A moment bootstrap for the Hubbard model on the square lattice at n = 2/3

Spin-½ electrons move on an infinite two-dimensional lattice. The bond vectors, in the lattice basis, are (1,0), (0,1). Each site has four bonds.

  H = −Σ_bonds t T_ij + Σ_sites U d_i,

with T_ij = Σ_σ (c†_iσ c_jσ + h.c.), n_i = n_i↑ + n_i↓ and d_i = n_i↑ n_i↓. Here t = 1 and U = 5. There are n = 2/3 electrons per site, and e is the ground-state energy per site. Which families of operators raise the lower bound on e most?

Bounds on e are rounded outwards (lower ones down, upper ones up). Gaps and percentages come from the rounded bounds.

For any operators O_a, the matrix ⟨O_a† O_b⟩ is positive semidefinite. The expectation values (moments) of a ground state averaged over the symmetries of H obey this. So the least energy of all symmetric moments that do, and that have the given density, is a lower bound, which a sum of squares certifies. Sites are named by position, so 10 is the site at (1,0). The equation of motion
  [c↑(11), H] = −[c↑(01) + c↑(10) + c↑(12) + c↑(21)] + 5 n↓(11) c↑(11)
suggests which O to try.

Positive density matrices on single bonds, kept throughout, give e ≥ −2.3136. At that optimum the amplitudes g = ⟨c†_i↑ c_j↑⟩ around a site have Σg² = 4 × 0.3257² ≈ 0.424, above Pauli's limit ⟨n↑⟩(1 − ⟨n↑⟩) = 0.333 × 0.667 ≈ 0.222. Operators are taken from windows: those of radius 0 to 3, counted in bonds, around the sites 00 01 10 hold 3, 10, 21 and 36 sites. Taking as O every c_i and c†_i in the largest window gives −1.5458. That optimum has Σg² = 4 × 0.1939² ≈ 0.150. The site is empty, spin up, spin down or doubly occupied with probabilities 0.334, 0.3325, 0.3325 and 0.001, for which Cauchy–Schwarz allows 0.3325(√0.334 + √0.001)² ≈ 0.124, so no state has these moments. Adding b_iσ = (2n_i,−σ − 1)c_iσ gives −1.2892. With windows of radius 0, 1, 2 and 3 this bound is −2.2480, −1.3809, −1.3119 and −1.2892.

Upper bounds come from trial states. Uncorrelated sites, filled at random so as to minimize just the on-site terms, have energy 0. A Hartree–Fock state in a quadrupled cell (local spins up to 0.18, hardly any net spin) gives e ≤ −0.9650. Separate strips holding 7/8 of the bonds, in matrix-product states of bond dimension 120, give e ≤ −1.0066. A gap is the distance from a lower bound to −1.0066, relative to the energy 1.0066 gained over the uncorrelated sites.

Each round now tries every remaining family and keeps the best. One-site operators fill the window of radius 2, and the others that of radius 1, which has 12 bonds. Here a pair i, j is a bond; l is two bonds from i; ñ_i = n_i − 1; S is the spin. Adjoints and all spin components are included. The 4-site ρ is the density matrix of the sites 00 01 10 11. A ground state also has ⟨[H, O]⟩ = 0, which is tried for number-conserving O of low degree whose equation needs no new moments. Each entry is the rise of the rounded lower bound, in percent of the distance 0.2826 from −1.2892 to the upper bound, and 0 stands for anything under 0.05.
family | new moments at first | round 1 | round 2 | round 3 | round 4 | round 5
{n_i, n_i², S_i, c†_i c_j} | 132 | 0 | 0 | 0 | 0 | 0.1
{c_i c_i, c_i c_j} | 48 | 0 | 0 | 0 | 0 | 0
ñ_i c_j | 111 | 4.2 | 1.8 | 0.9 | kept | kept
S_i c_j | 137 | 15.1 | kept | kept | kept | kept
c†_i c_j c_j | 111 | 0.9 | 0.2 | 0.2 | 0.4 | 0.2
S_i S_j | 30 | 0 | 0 | 0 | 0 | 0
S_i b_j | 137 | 5.7 | 1.0 | 0.8 | 1.4 | kept
c_i c_l | 48 | 0 | 0 | 0 | 0 | 0
ñ_i c_l | 200 | 1.3 | 0.6 | 0.4 | 0.6 | 0.6
S_i c_l | 249 | 7.4 | 4.6 | kept | kept | kept
4-site ρ | 162 | 1.3 | 0.1 | 0.1 | 0.1 | 0.1
⟨[H, O]⟩ = 0 | 0 | no equations | no equations | no equations | no equations | no equations
Most of what S_i b_j offered in round 1 is also supplied by S_i c_j.

In the ladder each row adds to those above it. The last columns are some uncertified means at one optimum. Sums and limits use their unrounded values.
added | moments | largest matrix | seconds for this solve alone | lower bound | gap | d_i | T_ij | S_i·S_j | Σg² | its Cauchy–Schwarz limit
bonds only | 10 | 4 | <0.1 | −2.3136 | 130% | 0.058 | 1.303 | −0.162 | 0.424 | 0.207
c_i | 32 | 36 | <0.1 | −1.5458 | 54% | 0.001 | 0.776 | −0.248 | 0.150 | 0.124
b_i | 76 | 72 | 0.2 | −1.2892 | 28% | 0.021 | 0.698 | −0.200 | 0.122 | 0.172
S_i c_j | 213 | 96 | 0.5 | −1.2464 | 24% | 0.033 | 0.705 | −0.083 | 0.124 | 0.186
S_i c_l | 565 | 130 | 2 | −1.2335 | 23% | 0.035 | 0.703 | −0.078 | 0.124 | 0.188
ñ_i c_j | 778 | 154 | 3 | −1.2310 | 22% | 0.035 | 0.704 | −0.077 | 0.124 | 0.188
S_i b_j | 1152 | 178 | 8 | −1.2270 | 22% | 0.037 | 0.706 | −0.078 | 0.125 | 0.190
ñ_i c_l | 1589 | 212 | 9 | −1.2253 | 22% | 0.037 | 0.705 | −0.077 | 0.124 | 0.190
all the others at once | 2309 | 236 | 27 | −1.2236 | 22% | 0.039 | 0.708 | −0.076 | 0.125 | 0.192

From the bound −1.2253 after round 5, leaving out c_i costs 0.1741; b_i costs 0.1448; S_i c_j costs 0.0237; S_i c_l costs 0.0096; ñ_i c_j costs 0.0041; S_i b_j costs 0.0039; ñ_i c_l costs 0.0017.

The gap 0.2170 of the best bound splits among the terms of H by the difference of their uncertified means:
term | coefficient per site | mean in the bound | in the best trial state | part of the gap
d_i | 5 | 0.0385 | 0.0394 | 0.005
T_ij | −2 | 0.708 | 0.602 | 0.212

Result: −1.2236 ≤ e ≤ −1.0066, a gap of 22%. The best mean-field energy found, −0.9650, is too high by 0.0416 to 0.2586.